Replacing the long-range repulsion in a C₁₂H₁₀ hydrocarbon with one square and one hexagon by a short-range lower bound

The molecule is C₁₂H₁₀, with the SMILES C=C1C2=C(C=C2)C(=C)C(=C)C1=C. Its 12 carbons, numbered in that order, have one π orbital each, and the 13 bonds are 1–2–3–4–5–6, 7–8, 9–10, 11–12, 2–11, 3–6, 4–7, 7–9 and 9–11. The Hamiltonian is H = −Σ tᵢⱼhᵢⱼ + U Σ nᵢ↑nᵢ↓ + Σ Vᵢⱼ(nᵢ − 1)(nⱼ − 1), where hᵢⱼ = Σσ (c†ᵢσ cⱼσ + h.c.) hops along a bond. The hopping tᵢⱼ is 2.6 eV on 1–2, 7–8, 9–10 and 11–12, 2.2 eV on 2–3, 2–11, 4–7, 7–9 and 9–11, and 2.4 eV on the other bonds, with U = 8 eV. The geometry is idealized as flat, with bonds of 1.4 Å, regular rings and radial bonds from the rings. The last sum has each pair of atoms once. At r Å apart, Vᵢⱼ is the screened form U/(2√(1 + 0.6117r²)) rounded to 0.01 eV, which at the shortest distances gives 2.70 eV at 1.40 Å, 2.17 eV at 1.98 Å and 1.87 eV at 2.42 Å.

E₀ is the lowest energy of this finite Pariser–Parr–Pople model with 12 π electrons. How much of the repulsion can a short-range model keep, while staying below it as an operator?

Bounds are rounded outwards (lower ones down, upper ones up), and the uniform repulsion W is rounded down. Errors come from the printed numbers.

Up to one-body terms the repulsion is ½Σᵢⱼ Vᵢⱼnᵢnⱼ, with Vᵢᵢ = U. Its rows for inequivalent atoms are:
atom 1: 8.00, 2.70, 1.87, 1.31, 1.12, 1.43, 1.16, 0.89, 1.31, 1.02, 1.87, 1.66
atom 2: 2.70, 8.00, 2.70, 1.87, 1.43, 1.71, 1.66, 1.16, 1.87, 1.31, 2.70, 1.87
atom 3: 1.87, 2.70, 8.00, 2.70, 2.17, 2.70, 1.87, 1.31, 1.66, 1.16, 1.87, 1.31
atom 5: 1.12, 1.43, 2.17, 2.70, 8.00, 2.70, 1.71, 1.43, 1.27, 0.98, 1.20, 0.91
atom 9: 1.31, 1.87, 1.66, 1.87, 1.27, 1.20, 2.70, 1.87, 8.00, 2.70, 2.70, 1.87
atom 10: 1.02, 1.31, 1.16, 1.31, 0.98, 0.91, 1.87, 1.66, 2.70, 8.00, 1.87, 1.66

Put xᵢ = nᵢ − 1, so that Σxᵢ = 0; all eigenvalues below are on such neutral vectors. If V − W is positive semidefinite on them, dropping ½x·(V − W)x can only lower the energy. This is Onsager's argument, and it leaves the repulsion W and a one-body potential. The simpler model's ground state, tried in the full H, also gives an upper bound. A uniform on-site W can be as large as V's least eigenvalue, 4.537 eV, whose charge pattern is (0.12, −0.38, 0.39, −0.39, 0.20, −0.20, 0.38, −0.12, −0.37, 0.12, 0.37, −0.12). With W = 4.53 eV, the dropped term's mean in H's numerical ground state is spread over V's eigenvectors as follows.

eigenvalue v | ⟨x²⟩ along it | ½(v − 4.53)⟨x²⟩
4.537 | 0.5114 | 0.002
4.736 | 0.4715 | 0.049
4.764 | 0.5047 | 0.059
5.237 | 0.4487 | 0.159
5.388 | 0.4003 | 0.172
5.602 | 0.3114 | 0.167
6.257 | 0.1672 | 0.144
6.289 | 0.3775 | 0.332
6.814 | 0.1314 | 0.150
9.321 | 0.0634 | 0.152
10.100 | 0.0510 | 0.142

A small semidefinite program then chooses, for each of three ranges, a W that is positive semidefinite on neutral vectors and makes that mean nearly least, and V − W ⪰ 0 is checked exactly after rounding. The table has one entry of each symmetry class where some W isn't 0.

atom or pair | V | W on-site | W up to one bond | W up to two bonds
1 | 8.00 | 5.59 | 5.82 | 5.86
2 | 8.00 | 4.16 | 5.39 | 5.38
3 | 8.00 | 4.50 | 5.15 | 6.05
5 | 8.00 | 4.72 | 5.85 | 6.76
9 | 8.00 | 4.33 | 5.35 | 5.58
10 | 8.00 | 5.33 | 5.83 | 5.88
1–2 | 2.70 | 0 | 0.47 | 0.47
2–3 | 2.70 | 0 | 0.40 | 0.59
2–11 | 2.70 | 0 | 0.39 | 0.52
3–4 | 2.70 | 0 | 0.20 | 0.84
3–6 | 2.70 | 0 | 0.35 | 1.26
5–6 | 2.70 | 0 | 0.70 | 1.64
9–10 | 2.70 | 0 | 0.48 | 0.55
9–11 | 2.70 | 0 | 0.38 | 0.48
1–3 | 1.87 | 0 | 0 | 0.26
1–11 | 1.87 | 0 | 0 | 0.12
2–4 | 1.87 | 0 | 0 | 0.02
2–6 | 1.71 | 0 | 0 | 0.02
2–9 | 1.87 | 0 | 0 | 0.09
2–12 | 1.87 | 0 | 0 | −0.02
3–5 | 2.17 | 0 | 0 | 0.82
3–11 | 1.87 | 0 | 0 | 0.10

Each interacting model's energy is certified by Barta's inequality in Lieb's cone of spin-reflection-positive states, in about 13 s. The best determinant found, which breaks spin symmetry with |n↑ − n↓| up to 0.65, gives −20.761 eV, which is 2.100 eV above the last row's upper bound. Errors are measured from that bound, as shares of this correlation energy.

W | largest eigenvalue of V − W | dropped term's mean in H's state | Σ⟨nᵢ↑nᵢ↓⟩ in the simpler model | E₀ ≥ | E₀ ≤ | lower bound's error
none (Hartree) | 10.10 | 9.315 | degenerate | −35.158 | – | 586%
uniform on-site | 5.57 | 1.528 | 1.90 | −24.506 | −22.731 | 78%
on-site | 5.37 | 1.189 | 1.85 | −24.137 | −22.765 | 61%
up to one bond | 3.74 | 0.464 | 1.77 | −23.347 | −22.839 | 23%
up to two bonds | 2.85 | 0.331 | 1.76 | −23.203 | −22.851 | 16%
all of V | 0.00 | 0.000 | 1.72 | −22.862 | −22.861 | –

Cutting V off in the fluctuations x, while keeping the one-body potential, isn't safe. Taking U alone or U and the bonds' Vᵢⱼ as W leaves least eigenvalues of −3.46 and −3.73 eV in V − W, and gives energies of about −18.950 and −22.675 eV, both above E₀.